Magnetization steps of spins 1/2 on a Möbius ladder with 12 rungs

All 24 sites have spin s = 1/2. H = Σ J Sᵢ·Sⱼ over 36 bonds:
J = 1 on the path 1–2–…–24, 1–13, 1–24, 2–14, 3–15, 4–16, 5–17, 6–18, 7–19, 8–20, 9–21, 10–22, 11–23, 12–24
Bound the lowest energy E(S) of each total spin. With M the total Sᶻ, which M are provably the ground state's in H − hM?

Bounds on E(S) are rounded outwards (lower ones down, upper ones up), and the largest ε is rounded up. Gaps, steps and percentages come from the printed numbers.

The polarized state has E(12) = 36×0.25 = 9. A magnon Σ uᵢS⁻ᵢ lowers this by ε if εuᵢ = Σⱼ J sⱼ(uᵢ − uⱼ). Here Σⱼ J sⱼ is 1.5 on every site, which leads to ε(ε − 1/2)²(ε − 1)²(ε − 3/2)²(ε − 2)(ε² − 2ε + 1/4)²(ε² − 4ε + 7/2)²(ε⁴ − 8ε³ + 23ε² − 28ε + 193/16)² = 0. The largest ε is the top root of ε⁴ − 8ε³ + 23ε² − 28ε + 193/16, just under 2.966 (2-fold). Magnons are bosons whose hard cores and SᶻSᶻ repulsion (J > 0) only raise the energy, so E(12 − k) ≥ 9 − 2.966k, and ε is the saturation field.

For S = 4, split H − 2M into solvable pieces and their symmetry images, whose minima add up to a lower bound. S(A) sums the spins on the sites A, and a ⊗ b → c gives the sizes of two spins and of their sum. M′ is a piece's own M:
  0.5 S₁·S₂ − 0.5M′ is least at 1/2 ⊗ 1/2 → 0: 0.5×(−0.75) − 0.5×0 = −0.375 [24 images]
  0.5 S(1,12)·S(13,24) − 0.5M′ is least at 1 ⊗ 1 → 0: 0.5×(−2) − 0.5×0 = −1 [12 images]
Bonds in several pieces get their full J: 2×0.5 = 1 on 1–2, 1–13 (and bonds equivalent by symmetry). The pieces' fields total 4×0.5 = 2 on every site. The sum is −24×0.375 − 12×1 = −21, so at M = S, E(S) ≥ −21 + 2S.

A moment bound minimizes ⟨H⟩ requiring only ⟨O†O⟩ ≥ 0 for spin polynomials O of a given degree (at degree 3, scalars and vectors on connected sites), and that S² acts as S(S+1) in the moments used. From degree 2 it also uses two facts about a sector's lowest state: ⟨[H, Sᵢ·Sⱼ×Sₖ]⟩ = 0, and ⟨[O, [H, O]]⟩ ≥ 0 for O = Σ c Sᵢ·Sⱼ. At S = 4 the sizes are 12 (<0.1 s), 774 (4 s) and 1458 (7 s) moments. Certified bounds on E(S), with the pieces retuned for each S:
S | multiplets | magnons ≥ | pieces ≥ | degree 1 ≥ | degree 2 ≥ | degree 3 ≥ | trial ≤
11 | 23 | 6.034 | 6.000 | −10.075 | 6.031 | 6.034 | 6.035
10 | 252 | 3.068 | 3.000 | −12.793 | 2.936 | 3.050 | 3.137
9 | 1748 | 0.102 | 0.000 | −15.265 | 0.073 | 0.198 | 0.374
8 | 8602 | −2.864 | −3.000 | −17.489 | −2.612 | −2.445 | −2.198
7 | 31,878 | −5.830 | −6.000 | −19.467 | −5.070 | −4.847 | −4.544
6 | 92,092 | −8.796 | −9.000 | −21.197 | −7.249 | −6.997 | −6.645
5 | 211,508 | −11.762 | −11.000 | −22.680 | −9.121 | −8.886 | −8.492
4 | 389,367 | −14.728 | −13.000 | −23.916 | −10.708 | −10.500 | −10.077
3 | 572,033 | −17.694 | −15.000 | −24.904 | −12.007 | −11.825 | −11.392
2 | 653,752 | −20.660 | −15.000 | −25.646 | −13.001 | −12.846 | −12.433
1 | 534,888 | −23.626 | −15.000 | −26.140 | −13.662 | −13.554 | −13.227
0 | 208,012 | −26.592 | −15.000 | −26.387 | −13.953 | −13.887 | −13.864

Relative to the spectrum's width, about 9 + 13.864 = 22.864, the worst gaps to the trial energies are 56% for magnons (at S = 0), 16% for pieces (at S = 3), 70% for degree 1 (at S = 11), 2.8% for degree 2 (at S = 4) and 1.9% for degree 3 (at S = 3).

M = S is lowest wherever its trial energy − hS is below the lower bound − hS′ of every other spin S′. That proves these steps below saturation:
  M = 0 between h = 0 and −13.554 + 13.864 = 0.31
This, at M = 0, spans 10% of the saturation field. The table leaves M = 1, 2, 3, 4, 5, 6, 7, 8, 9, 10 and 11 undecided.